A spin-6 Bose gas with collision energies 3, 2, 4, 4, 6, 0, 1: bounds for all particle numbers

N bosons of spin f = 6 share one spatial mode, so each has 13 states. With n_F the number of pairs of total spin F = 0, 2, 4, 6, 8, 10, 12,
H = 3 n₀ + 2 n₂ + 4 n₄ + 4 n₆ + 6 n₈ + n₁₂.
Bound the ground-state energy E_N for every N, and the energy per pair e = lim 2E_N/N².

Bounds are rounded outwards (lower ones down, upper ones up).

The energy per pair is linear in the fractions x_F of pairs with each F, and any condensate bounds it from above. In one Zeeman state the x_F are squared Clebsch–Gordan coefficients, and the energies are about 1 for |6⟩, 0.5217 for |5⟩, 2.440 for |4⟩, 2.483 for |3⟩, 2.581 for |2⟩, 2.342 for |1⟩ and 2.380 for |0⟩. The lowest has x = (0, 0, 0, 0, 0, 11/23, 12/23) and the energy 12/23. Among all superpositions of two Zeeman states, the following have the two lowest interior minima. The state √p |6⟩ + √(1 − p) |3⟩ has at most p² + 2.4826 (1 − p)² + (10/23) p(1 − p), which is at most 0.800 at p = 0.743. The state √p |6⟩ + √(1 − p) |4⟩ has p² + (7464/3059) (1 − p)² + (22/23) p(1 − p), which is at most 0.891 at p = 0.79. A search over all 13 amplitudes finds nothing below the best of these, so e ≤ 0.522, with x ≈ (0, 0, 0, 0, 0, 0.478, 0.522).

For k = 1, …, 12, the rank-k multipole's square, N + 2 Σ R_k(F) n_F with the 6j symbol R_k(F) = 13{6 6 F; 6 6 k}, isn't negative. So G_k = Σ R_k(F) x_F ≥ −1/(N − 1), which tends to 0. Minimizing over the x_F under such conditions bounds e from below. Start from e ≥ 0 at x₁₀ = 1, and each time impose the violated one that gains most.
1. G₃ = (−308 x₀ − 184 x₂ + 19 x₄ + 140 x₆ + 58 x₈ − 132 x₁₀ + 121 x₁₂)/308 is −3/7 there. Imposing G₃ ≥ 0 gives e ≥ 0.521, at x₁₀ = 11/23 and x₁₂ = 12/23. In its place, G₂ (which was −0.36) would give 0.362 and G₄ (which was −0.034) would give 0.097.
All 12 now hold. As Σ x_F = 1,
3 x₀ + 2 x₂ + 4 x₄ + 4 x₆ + 6 x₈ + x₁₂ = 12/23 + (28/23) G₃ + (85/23) x₀ + (558/253) x₂ + (861/253) x₄ + (740/253) x₆ + (1328/253) x₈,
so for every N, (12/23) N(N − 1) − (28/23) N ≤ 2E_N ≤ (12/23) N(N − 1).

The two sides meet: e = 12/23, against a mean of 228/91 over all pair states. So the condensate |5⟩ is a global minimum, and any other also has G₃ = x₀ = x₂ = x₄ = x₆ = x₈ = 0. Unrounded, the best condensate has, for k ≤ 8, G₁ ≈ 0.60, G₂ ≈ 0.16, G₃ = 0, G₄ ≈ 0.092, G₅ ≈ 0.21, G₆ ≈ 0.21, G₇ ≈ 0.14, G₈ ≈ 0.061.

At finite N, the bounds on E_N are:
N | ≥ (same certificate) | ≥ (linear program at this N) | ≤ (diagonalization) | ≤ (condensate)
4 | 0.6 | 0.6 | 2.1 | 3.2
5 | 2.1 | 2.1 | 4.0 | 5.3
6 | 4.1 | 4.1 | 6.3 | 7.9
8 | 9.7 | 9.7 | 12.6 | 14.7
9 | 13.3 | 13.3 | 16.5 | 18.8